The vertical singlet–triplet gap of chloramine, by partitioning

Chloramine, NH₂Cl, has the mirror plane yz, with z pointing from N to Cl and the NH₂ bisector tilted by ω from −z towards +y. It has N–H = 1.02 Å, N–Cl = 1.77 Å, ∠HNH = 105° and ω = 67°. Ĥ is the Coulomb Hamiltonian of 12 electrons (14 more are frozen) in 9 orbitals: 7a′² 2a″² 8a′² 9a′² 3a″² 10a′² of Hartree–Fock (RHF) in cc-pVDZ, and the 3 virtual combinations closest to the STO-3G space. Its rounded integrals define a finite-basis problem, not the continuum one. Energies are in mEh, with totals counted from E(RHF) = −515.072 Eh. The Fock levels are 7a′ −1011 (65% on Cl), 2a″ −690 (56% on N), 8a′ −598 (49% on N), 9a′ −527 (54% on Cl), 3a″ −452 (94% on Cl), 10a′ −409 (60% on Cl), 11a′ 257 (52% on N), 12a′ 559 (59% on H) and 4a″ 579 (59% on H). Percentages are uncertified weights of orbitals on sets of like atoms and, below, of vectors in excitations i → a of the RHF determinant (only the largest are listed). The active orbitals are then relaxed to minimize the mean energy of the two states below (CASSCF), and keep their names.

Bound G = E(triplet) − E(singlet) between the lowest states of each spin in these orbitals (labels in Cs), from growing sets of perturbatively selected configurations. Bounds are rounded outwards. Widths are taken from the printed bounds; other table entries, intermediate steps and diagnostics use unrounded values.

As an exception, the bounds on G come from the printed bounds on the two energies. The Ritz bound U is rounded up.

Each set starts from the heaviest configuration in its spin's lowest state, as found by an untimed diagonalization. The kept configurations give a Ritz bound U, with residual r. Replacing Ĥ's block among the others by anything smaller gives a lower bound, as a small Schur complement. Two choices are a flat floor q, and a scaled diagonal U + κ(D − U), with D each configuration's mean energy. The best q and κ are found from that whole block, and proved by Cholesky factorizations. For small r, the scaled bound is usually about U − e₂/κ, where e₂ = Σr²/(D − U) is the second-order correction.

The singlet (1292 ¹A′ states) starts from RHF's occupations. Its largest second-order terms are 9.53 (2a″² → 4a″²), 8.36 (2a″ 8a′ → 12a′ 4a″) and 7.38 (8a′² → 11a′²). With a residual norm of 345.19 and q = 151, the flat bound is 77.20 − √(73.80² + 345.19²) ≈ −275.8.
kept | ms | U | ‖r‖ | q | flat bound | e₂ | κ | scaled bound | state that limits κ
1 | 1000 | 3.4 | 345 | 151 | −275.8 | 80.6 | 0.43 | −144.7 | 76% 10a′ → 11a′
7 | 610 | −30.2 | 244 | 172 | −196.9 | 34.4 | 0.50 | −95.2 | 43% 9a′ → 11a′
24 | 580 | −48.1 | 173 | 181 | −151.0 | 14.6 | 0.59 | −73.0 | 73% 10a′ → 11a′
87 | 530 | −60.8 | 82.7 | 686 | −71.6 | 2.46 | 0.61 | −65.3 | 9.8% 9a′ 3a″² 10a′ → 11a′² 4a″²
242 | 780 | −62.91 | 39.4 | 689 | −65.30 | 0.461 | 0.61 | −63.72 | 7.5% 9a′ 3a″² 10a′ → 11a′² 4a″²
583 | 1300 | −63.350 | 13.7 | 1396 | −63.491 | 0.0462 | 0.62 | −63.430 | 11% 8a′ 9a′ 3a″² 10a′ → 11a′ 12a′² 4a″²
With 242 kept, the scaled bound is 0.32 under the uncertified −63.399, and the flat one 1.9. Plain U − e₂ is no bound: with 24 kept it gives −62.7, above that −63.399.

The triplet (1692 ³A′ states) starts from 10a′ → 11a′. Its largest second-order terms are 17.6 (8a′ 9a′ → 11a′²), 9.55 (9a′ → 11a′) and 9.48 (2a″² 10a′ → 11a′ 4a″²). With a residual norm of 335.67 and q = 205, the flat bound is 189.58 − √(15.42² + 335.67²) ≈ −146.5.
kept | ms | U | ‖r‖ | q | flat bound | e₂ | κ | scaled bound | state that limits κ
1 | 1500 | 174.2 | 336 | 205 | −146.5 | 97.5 | 0.18 | −56.2 | 90% 9a′ → 11a′
6 | 1700 | 139.5 | 256 | 514 | 2.6 | 38.7 | 0.55 | 71.1 | 23% 3a″ → 4a″
30 | 1700 | 124.3 | 198 | 517 | 35.6 | 20.7 | 0.56 | 87.6 | 24% 3a″ 10a′ → 11a′ 4a″
104 | 2100 | 111.3 | 130 | 607 | 73.6 | 7.51 | 0.57 | 97.6 | 29% 3a″ 10a′ → 11a′ 4a″
305 | 2100 | 104.6 | 53.6 | 610 | 97.3 | 0.955 | 0.61 | 102.8 | 12% 9a′ 3a″² 10a′ → 11a′ 12a′ 4a″²
763 | 3100 | 103.66 | 15.8 | 800 | 103.21 | 0.0654 | 0.62 | 103.54 | 12% 9a′ 3a″² 10a′ → 11a′ 12a′ 4a″²
With 305 kept, the scaled bound is 0.79 under the uncertified 103.585, and the flat one 6.3. Plain U − e₂ is no bound: with 104 kept it gives 103.79, above that 103.585. Ignoring the signs outside the kept 305, as Gershgorin's discs do, would cut κ from 0.61 to −0.42.

Factorizations show that no other symmetry of either spin in this space falls below its bound. Row by row, with the better lower bound, G lies in [−59.6, 318.9], [101.3, 234.7], [135.7, 197.3], [158.4, 176.6], [165.71, 168.32] and [166.890, 167.090]. The last is [4.5413, 4.5468] eV, with a width of 0.12% of the uncertified |G| = 167.0 mEh. In this space the singlet is lower, as row 2 is the first to show.

Varying N–Cl, with new orbitals and about 45% kept:
N–Cl | singlet | energy | triplet | energy | G
1.50 Å | ¹A′, 97% RHF's occupations | [−1.348, −1.295] | ³A′, 77% 10a′ → 11a′ | [214.38, 214.62] | [215.675, 215.968]
1.77 Å | ¹A′, 95% RHF's occupations | [−63.430, −63.350] | ³A′, 92% 10a′ → 11a′ | [103.54, 103.66] | [166.890, 167.090]
2.10 Å | ¹A′, 90% RHF's occupations | [−51.529, −51.504] | ³A′, 79% 10a′ → 11a′ | [38.378, 38.405] | [89.882, 89.934]

So G falls at each step from 1.50 Å to 2.10 Å.